The order of the low levels of two electrons on three charges 3/4 (line with spacings R and 2R, R = 4 bohr)

Two electrons move in the continuum around fixed point charges: X(1), X(2) and X(3) lie on a line in that order, with spacings R and 2R, where R = 4. In atomic units Ĥ = h₁ + h₂ + 1/r₁₂, with h = −∇²/2 − (3/4)/r_X(1) − (3/4)/r_X(2) − (3/4)/r_X(3). Energies omit the Coulomb energy among the centres, (9/16)/4 + (9/16)/8 + (9/16)/12 ≈ 0.258. The point group is C∞v, of whose rotations about the z axis only multiples of 45° are used to sort the states. Levels are numbered 1¹Σ⁺, 2¹Σ⁺, … in each sector. How much of their order can be proved?

Bounds are rounded outwards (lower ones down, upper ones up). Gaps come from the printed numbers.

The states of h below −0.122 are counted by the eigenvalues above 1 of its Birman–Schwinger kernel. Expanding that in 1518 Sturmians, with a bound on the rest, shows that eigenvalue number 27 is at most 0.993, so there are only 26: 10×σ + 5×π + 2×δ + φ. Gaussian orbitals |i⟩ approximate those, and 4×σ + 3×π more allow for correlation. Bounds on their residuals prove h ≥ Σ eᵢ|i⟩⟨i| − 0.122(1 − P), where P projects on all 36. These are the main ones used below, with their radius about the centre of charge, their mean inverse distance from each kind of centre (which shows where they sit) and their e:

orbital | √⟨r²⟩ | ⟨1/r_X(1)⟩ | ⟨1/r_X(2)⟩ | ⟨1/r_X(3)⟩ | e
1σ | 3.83 | 0.45 | 0.59 | 0.11 | −0.5925
2σ | 4.81 | 0.58 | 0.46 | 0.11 | −0.4753
3σ | 6.80 | 0.10 | 0.14 | 0.73 | −0.4398
4σ | 5.5 | 0.16 | 0.26 | 0.21 | −0.2713

Without repulsion a configuration has its bare energy, the sum of its e. A state with an electron outside P is only known to lie above −0.5925 − 0.122 = −0.7145, a ceiling on every bound from these orbitals. Bazley's projection restores part of the repulsion: by Cauchy–Schwarz, 1/r₁₂ is at least the operator that is (Q r₁₂ Q)⁻¹ on a set Q of configurations and 0 elsewhere, so that replacement lowers every level. Here Q holds all 1296 products, and the true Ĥ in the same space gives upper bounds (13 s). Each gap is relative to the level's distance below the one-electron ion at −0.591.

level | leading configuration (uncertified) | its bare energy | lower | upper | gap
1¹Σ⁺ | 1σ 3σ 93% | −0.5925 − 0.4398 = −1.0323 | −0.929 | −0.925 | 1.2%
1³Σ⁺ | 1σ 3σ 92% | −0.5925 − 0.4398 = −1.0323 | −0.928 | −0.924 | 1.2%
2¹Σ⁺ | (1σ)² 75% | −0.5925 − 0.5925 = −1.1850 | −0.881 | −0.873 | 2.8%
2³Σ⁺ | 1σ 2σ 89% | −0.5925 − 0.4753 = −1.0678 | −0.845 | −0.839 | 2.4%
3¹Σ⁺ | 2σ 3σ 88% | −0.4753 − 0.4398 = −0.9151 | −0.810 | −0.805 | 2.3%
3³Σ⁺ | 2σ 3σ 95% | −0.4753 − 0.4398 = −0.9151 | −0.809 | −0.805 | 1.9%
4¹Σ⁺ | 1σ 4σ 42% | −0.5925 − 0.2713 = −0.8638 | −0.729 | −0.722 | 5.3%

The same calculation puts every other level at −0.716 or above, so exactly 4·1 + 3·3 = 13 states lie lower, counting each level's spin and spatial degeneracy. The proved order is {1¹Σ⁺, 1³Σ⁺} < 2¹Σ⁺ < 2³Σ⁺ < {3¹Σ⁺, 3³Σ⁺} < 4¹Σ⁺, with overlapping enclosures in braces. Repulsion puts 1³Σ⁺ below 2¹Σ⁺, although 1σ 3σ starts 0.1527 above (1σ)².

Separate Temple–Lehmann bounds with correlated Gaussians narrow 1¹Σ⁺ to [−0.9253735, −0.9253514] and 1³Σ⁺ to [−0.92510478, −0.92509762]. That sharpens the order to 1¹Σ⁺ < 1³Σ⁺ < 2¹Σ⁺ < 2³Σ⁺ < {3¹Σ⁺, 3³Σ⁺} < 4¹Σ⁺.

Where one configuration makes up at least half of both a triplet and a singlet of the same symmetry, the best of these enclosures test Hund's rule. The means are those of the pure configuration in each spin:

configuration | levels | ⟨r₁₂⟩ | ⟨1/r₁₂⟩ | singlet − triplet | lower level
1σ 3σ | 1³Σ⁺, 1¹Σ⁺ | 9.51, 9.48 | 0.114, 0.121 | [−0.00027588, −0.00024662] | singlet
2σ 3σ | 3³Σ⁺, 3¹Σ⁺ | 10.4, 9.82 | 0.106, 0.131 | [−0.005, 0.004] | undecided